Model of an ion on sidebands of two modes: lowest level of a sector

A doublet (σz = ±1, σ₊ = σ₋† = |↑⟩⟨↓|) couples to untruncated oscillators a and b. In units of a's quantum,
H = a†a + 2b†b + 2.5σz + 0.1(a²σ₊ + a†²σ₋) + 0.8(b†σ₊ + bσ₋).
Enclose the lowest energy E among the states that H connects to |1,0,↓⟩ (one quantum in a, none in b).

Bounds are rounded outwards (lower ones down, upper ones up). Gaps, misses and percentage errors come from the printed numbers.

a²σ₊ annihilates |1,0,↓⟩, and b†σ₊ and a†²σ₋ alternately generate |1,0,↓⟩, |1,1,↑⟩, |3,1,↓⟩, |3,2,↑⟩, |5,2,↓⟩, …. In this chain d(n) = ⟨n|H|n⟩ and β(n) = ⟨n−1|H|n⟩², counting sites from 0.
|2j+1,j,↓⟩: d(2j) = (2j+1) + 2j − 2.5 = 4j − 1.5, β(2j) = 0.01(2j+1)(2j).
|2j+1,j+1,↑⟩: d(2j+1) = (2j+1) + 2(j+1) + 2.5 = 4j + 5.5, β(2j+1) = 0.64(j+1).
Thus d = −1.5, 5.5, 2.5, 9.5, 6.5, 13.5, 10.5, 17.5, … and β = 0, 0.64, 0.06, 1.28, 0.2, 1.92, 0.42, 2.56, ….

For any weight q > 0, a link can lower the energy by at most qψ(n)² + (β/q)ψ(n−1)², by a completed square. So H ≥ diag R, with R(n) = d(n) − q(n) − β(n+1)/q(n+1) and q(0) = 0. The weights q(2j) = 2j+1 and q(2j+1) = 3.2(j+1) give, for n ≥ 1,
R(2j) = 4j − 1.5 − (2j+1) − 0.2 = 2j − 2.7,
R(2j+1) = 4j + 5.5 − 3.2(j+1) − 0.01(2j+2) = 0.78j + 2.28.
So R = −1.7, 2.28, −0.7, 3.06, 1.3, … and E ≥ R(0) = −1.7.

Now keep sites 0 to 3 exact. For the tail, q(2j) = 1.25(2j+1) and q(2j+1) = 3.2(j+1) give, for n ≥ 1,
R(2j) = 4j − 1.5 − 1.25(2j+1) − 0.2 = 1.5j − 2.95,
R(2j+1) = 4j + 5.5 − 3.2(j+1) − 0.008(2j+2) = 0.784j + 2.284.
Beyond site 3, R(n) ≥ R(4) = 0.05 ≥ x = −1.5906, so there the pivots of H − x, eliminated inwards by p(n) = d(n) − x − β(n+1)/p(n+1), are at least q(n). From q(4) = 6.25, rounding down:
p(3): 11.0906 − 0.2/6.25 → 11.0586
p(2): 4.0906 − 1.28/11.0586 → 3.9748
p(1): 7.0906 − 0.06/3.9748 → 7.0755
p(0): 0.0906 − 0.64/7.0755 → 0.0001
All are positive, so E ≥ −1.5906. The state ψ = (100, −11, 1) has Σψ² = 10122 and Σdψ² = −15000 + 665.5 + 2.5 = −14332, and the links subtract 2(1100√0.64 + 11√0.06) ≥ 1765.3, so ⟨H⟩ ≤ (−14332 − 1765.3)/10122 ≤ −1.5903.

The coupling lowers the level by S = d(0) − E ≈ 0.0905. Each row is a separate certificate, whose pivots keep more digits than the worked ones.
last site kept | lower (pivots) | upper (chain cut there) | gap/S | time
1 | −1.59047 | −1.59026 | 0.0023 | 3 ms
2 | −1.5904589 | −1.5904493 | 1.1e-4 | 4 ms
3 | −1.590454771 | −1.590454754 | 1.9e-7 | 3 ms

The bound −1.7 misses by 121% of S, of which 46% is ⟨R⟩ − R(0) and 54% the dropped squares. Uncertified, ⟨a†a⟩ ≈ 1.00, ⟨b†b⟩ ≈ 0.0127 and ⟨σz⟩ ≈ −0.975.

Second-order perturbation theory about site 0 gives −1.5 − 0.64/7 ≈ −1.59143, which is too low by 1.1% of S. Fourth order adds (0.64/7²)(0.64/7 − 0.06/4) ≈ 0.00100, and the sum, −1.59043, is too high by 0.027% of S.

With the couplings scaled by λ, new round weights, and the miss and S taken from each row's upper bound:
λ | bound from the least R | E | its miss/S
0.25 | −1.51250 | [−1.50572, −1.50571] | 119%
0.5 | −1.5500 | [−1.5228, −1.5227] | 120%
1.5 | −1.950 | [−1.701, −1.700] | 125%
2 | −2.300 | [−1.852, −1.851] | 128%
3 | −3.300 | [−2.257, −2.256] | 138%